Finite-size gap criteria for a qutrit chain with a matrix-product ground state

On an infinite chain with the states |0⟩, |1⟩, |2⟩, Ω has amplitudes ⋯A(s₁)A(s₂)⋯, where
A(0) = [[1,1], [−1,−2]]
A(1) = [[1,−2], [−1,−1]]
A(2) = [[1,−1], [−1,2]]
In H = Σhᵢ, each h projects 2 adjacent sites on the kernel of their density matrix in Ω. Bound the bulk gap Δ.

All bounds are rounded outwards (lower ones down, upper ones up). The percentage width comes from the printed bounds, as does the percentage after “at least”, which is rounded down.

The entries of A(s₁)A(s₂) give the 2-site states that occur in Ω:
(1,1): 3|10⟩ + 3|11⟩ + 3|12⟩ + 2|20⟩ + 2|21⟩ + 2|22⟩
(1,2): −|00⟩ − 3|01⟩ + |02⟩ + 5|10⟩ − 5|12⟩ + 3|20⟩ − |21⟩ − 3|22⟩
(2,1): |00⟩ + |01⟩ + |02⟩ − 3|20⟩ − 3|21⟩ − 3|22⟩
(2,2): 3|00⟩ + 4|01⟩ − 3|02⟩ + |10⟩ + 3|11⟩ − |12⟩ − 5|20⟩ + 5|22⟩
They span 4 of 9 dimensions. Products of length 2 span all 2×2 matrices and 3 sites have exactly 4 zero-energy states. So on any longer stretch those differ only by their end indices, and Ω is the infinite chain's only one. The range of h is the orthogonal complement, spanned by these vectors:
|00⟩ − |02⟩ + |10⟩ − 2|11⟩ + |12⟩ + |20⟩ − 2|21⟩ + |22⟩
2|00⟩ − |01⟩ − |02⟩ − |20⟩ + 3|21⟩ − 2|22⟩
|00⟩ − 3|01⟩ + 2|02⟩ − 2|20⟩ + |21⟩ + |22⟩
2|00⟩ − |01⟩ − |02⟩ − 3|10⟩ + 4|11⟩ − |12⟩ + 2|20⟩ − |21⟩ − |22⟩
5|00⟩ + |01⟩ + 3|02⟩ − |10⟩ − |12⟩ + 2|20⟩ + |21⟩

H² is H plus anticommutators, and only those of overlapping terms can be negative. Projectors obey {h₁,h₂} ≥ −c(h₁ + h₂), where c² is the largest eigenvalue x < 1 of h₁h₂. Its distinct blocks with such an x above 0:
On the 27 states connected to |000⟩ h₁ and h₂ have ranks 15 and 15; x = 0.619
So c ≤ 0.787: H² ≥ (1 − 2c)H has coefficient −0.574 and fails.

Finite-size criteria. Let εₘ be the least nonzero level of m consecutive terms. Here ε₅ ≥ 0.2034, so for weights wⱼ the translates of (Σwⱼhⱼ)² sum to at least ε₅(Σwⱼ)²H/5, by Cauchy–Schwarz. That sum counts the products of terms n apart with weight qₙ = Σwⱼwⱼ₊ₙ. Compared with q₁H², it lacks only products of commuting terms, which are ≥ 0, and h² = h bounds its excess.
Knabe's flat weights: w = (1, 1, 1, 1, 1), q = (5, 4, 3, 2, 1), so 4H² + H ≥ (5²/5)·0.2034H, and Δ ≥ 0.00425.
Gosset and Mozgunov's j(m + 1 − j): w = (5, 8, 9, 8, 5), q = (259, 224, 154, 80, 25), so 224H² + 35H ≥ (35²/5)·0.2034H, and Δ ≥ 0.0662.

The transfer map E(X) = ΣA(s)XA(s)ᵀ is [[3,−2,−2,6], [−3,−1,2,−2], [−3,2,−1,−2], [3,1,1,9]] on X₁₁,X₁₂,X₂₁,X₂₂. From (x + 3)(x − 11)(x² − 2x − 9) = 0 its top eigenvalue is λ = 11, with left eigenvector L = [[12,1], [1,34]] and right R = [[2,−1], [−1,2]]. The next in modulus is 4.16, so the correlation length is 1.03.

One site has density matrix [[111,47,−100], [47,119,30], [−100,30,265]]/495. A single mode Σₓe^(ikx)(Oₓ − ⟨O⟩)Ω is orthogonal to Ω, so Δ is at most its energy f/S, where f and S are the Fourier sums over all x of ⟨O₀†HOₓ⟩ and of the connected Cₓ = ⟨O₀†Oₓ⟩. Cₓ and S come from unrounded values:
O | ⟨O⟩ | C₀, C₁, C₂ | f | k | S | Δ ≤
|0⟩⟨0| | 37/165 | 0.174, −16/3025, 0.00747 | 0.2210 − 0.04984 cos k | 0 | 0.1824 | 0.939
|0⟩⟨1| | 47/495 | 0.231, −0.00819, 0.0104 | 0.317 + 0.00948 cos k | π | 0.271 | 1.14
|0⟩⟨2| | −20/99 | 0.495, 239/9801, 0.00699 | 0.622 + 0.0887 cos k | π | 0.457 | 1.17
|1⟩⟨0| | 47/495 | 0.215, −0.00819, 0.0104 | 0.1933 − 0.01446 cos k | 0 | 0.2227 | 0.804
|1⟩⟨1| | 119/495 | 0.183, 0.0166, −0.00318 | 0.195 + 0.0439 cos k | 2π/3 | 0.171 | 1.02
|1⟩⟨2| | 2/33 | 193/363, 83/3630, 0.0458 | 0.384 + 0.000817 cos k | 0 | 0.699 | 0.551
|2⟩⟨0| | −20/99 | 0.183, 239/9801, 0.00699 | 0.1805 + 0.09124 cos k | π | 0.1457 | 0.613
|2⟩⟨1| | 2/33 | 0.237, 83/3630, 0.0458 | 0.2047 + 0.003470 cos k | 0 | 0.4043 | 0.515
|2⟩⟨2| | 53/99 | 0.249, 0.0500, −0.0137 | 0.2590 + 0.05628 cos k | π/3 | 0.3107 | 0.925
Optimizing a plane wave of one tensor B that replaces the A's on 1, 2, 3, 4, 5 sites (8, 24, 72, 216, 648 parameters, 2 s) gives Δ ≤ 0.18546, 0.18505, 0.18500, 0.18500, 0.18500 at k = 0.

The lower bounds from each length follow. A semidefinite program also finds a γ for which H² − γH splits into positive m-term pieces and positive distant products, so Δ ≥ γ.
m | largest matrix | εₘ ≥ | Knabe | Gosset–Mozgunov | unknowns in the program | γ | seconds
2 | 27 | 0.2132 | none | none | 15 | 0.167 | 0.02
3 | 81 | 0.2202 | none | none | 276 | 0.1827 | 0.2
4 | 243 | 0.2065 | none | 0.00773 | 3003 | 0.18466 | 9
5 | 729 | 0.2034 | 0.00425 | 0.0662 | – | not run | 0.4

So 0.18466 ≤ Δ ≤ 0.18500, a width of 0.18% of the upper bound. The level ε₅ exceeds Δ by at least 9.9%.

Multiplying A(2) by t and rebuilding h gives these brackets, from γ on 3 terms and B on 4 sites:
t | correlation length | Δ
1/3 | 2.14 | 0 to 0.0310
1/2 | 1.65 | 0.0307 to 0.0909
1 | 1.03 | 0.182 to 0.185
2 | 0.659 | 0.253 to 0.255
3 | 0.577 | 0.264 to 0.266